14 s and d bosons between the U(5), O(6) and SU(3) limits: the lowest L = 0 level

In the interacting boson model of a nucleus, 14 bosons occupy one s and five d states. With n_d the number of d bosons, d̃_m = (−1)^m d_(−m) and T_k = [d† × d̃] coupled to rank k,
H = 110 n_d − Q·Q, Q = d†s + s†d̃ − 0.8 (√7/2) T₂,
in units of the quadrupole strength. Bound E, the lowest energy with angular momentum L = 0.

After allowing for any numerical error, bounds are rounded outwards (lower ones down, upper ones up), and gaps come from the printed numbers. In the pair matrices, diagonal elements are rounded down, and the others away from zero.

Q = 0.2 Q′ + 0.8 Q″ mixes generators of O(6) and SU(3), so Q·Q = 0.2 Q′·Q′ + 0.8 Q″·Q″ − 0.28 T₂·T₂. In the labels σ of O(6) and τ of O(5), Q′·Q′ = σ(σ + 4) − τ(τ + 3), while Q″·Q″ = C/2 − 3L(L + 1)/8 with the SU(3) Casimir C = λ² + μ² + λμ + 3λ + 3μ, and T₂·T₂ = [4n_d(n_d + 5) − 4τ(τ + 3) + L(L + 1)]/14. So at L = 0, H = f − 0.2 σ(σ + 4) − 0.4 C, with f = 110.4 n_d + 0.08 n_d² + 0.12 τ(τ + 3), and E is at least the sum of the parts' minima. This L allows τ = 0, 3, 6, 9, 12 with n_d = τ, τ + 2, …, and f is least at n_d = 0, τ = 0. With σ ≤ 14 and C ≤ 28·31 (at λ = 28, μ = 0), E ≥ 0 − 50.4 − 347.2 ≥ −397.60. The first two parts both conserve τ, and together are tridiagonal in n_d, since σ(σ + 4) = 14·18 − P†P with P = d̃·d̃ − s². At τ = 0 the diagonal is (−14, 199.12, 416.08, 636.88, 861.52, 1090, 1322.32, 1558.48) and the off-diagonal −0.2·(√1820, √3696, √4860, √4928, √3900, √2160, √476), with no eigenvalue below −14.35. Next, τ = 3 has none below 305.23, τ = 6 none below 632.22 and τ = 9 none below 966.48, nor does the remaining τ. So E ≥ −14.35 − 347.2 ≥ −361.55.

H is also a sum over 91 pairs, once one-body terms are shared among 13 partners. On the pair states (s², d²) of spin 0, (sd, d²) of spin 2 and d² of spin 4, the pair Hamiltonian, rounded so that its lowest eigenvalues can only fall, is [−0.7693, −4.4722; −4.4722, 14.3569], [5.9138, 2.9934; 2.9934, 17.0769] and 15.9569, with lowest eigenvalues ≥ −1.9927, 5.1617 and 15.9569. So E ≥ 91·(−1.9927) ≥ −181.34. Fixing ⟨L·L⟩ = 0 gives −119.06. That optimum is no state, since its unrounded moments give ⟨|d†s − s†d̃|²⟩ ≈ −27 and ⟨T₃·T₃⟩ ≈ −2.6.

Squares of one-body operators can't be negative, so they can be subtracted from H first, as can any multiple of L·L, which vanishes in this sector. The best choice, rounded, is O₁†·O₁ + 1.75754 L·L, with O₁ = −0.3479 d†s + 2.3085 s†d̃ + 0.5178 (√7/2) T₂. The pair matrices become [−0.8624, −0.8805; −0.8805, 31.9945], [−0.8402, 1.0941; 1.0941, 25.3088] and −0.886, with lowest eigenvalues ≥ −0.886, −0.8859 and −0.886. So E ≥ 91·(−0.886) ≥ −80.63. Unrounded, the bound is −80.62. Reoptimized, it falls to −98.94 without the squares of rank 2, while any other one kind can be left out to these digits.

The lowest L = 0 states of the three symmetry limits, and diagonalization (588 states), give upper bounds. The relaxations' moments are uncertified.
source | bound on E | ⟨n_d⟩ | ⟨n_d²⟩ | ⟨Q·Q⟩
U(5) vibrator | ≤ −69.99 | 0 | 0 | 70.00
O(6) γ-soft rotor | ≤ 392.60 | 6.07 | 40.73 | 274.74
SU(3) rotor | ≤ 608.13 | 8.99 | 84.12 | 380.51
diagonalization | ≤ −80.53 | 0.12 | 0.27 | 94.18
with squares (40 ms) | ≥ −80.62 | 0.13 | 0.27 | 94.60
pairs and L·L (20 ms) | ≥ −119.06 | 0.44 | 6.18 | 167.64
So −80.62 ≤ E ≤ −80.53, with the lower bound from the unrounded squares, which aren't printed. Relative to the quadrupole energy 94.18, the gaps are 337% for the separate Casimirs, 298% for the tridiagonal bound, 41% for pairs with ⟨L·L⟩ fixed and 0.096% with squares.

Two lower bounds and the upper bound, for even L up to 8:
L | tridiagonal | with squares | E ≤
0 | −361.55 | −80.62 | −80.53
2 | −253.93 | −69.98 | 2.62
4 | −142.92 | −44.88 | 88.96
6 | −28.53 | −5.31 | 179.13
8 | 89.25 | 48.69 | 273.40
E(2) − E(0) lies between 10.55 and 83.24, and the ratio [E(4) − E(0)]/[E(2) − E(0)] between 0.42 and 16.07.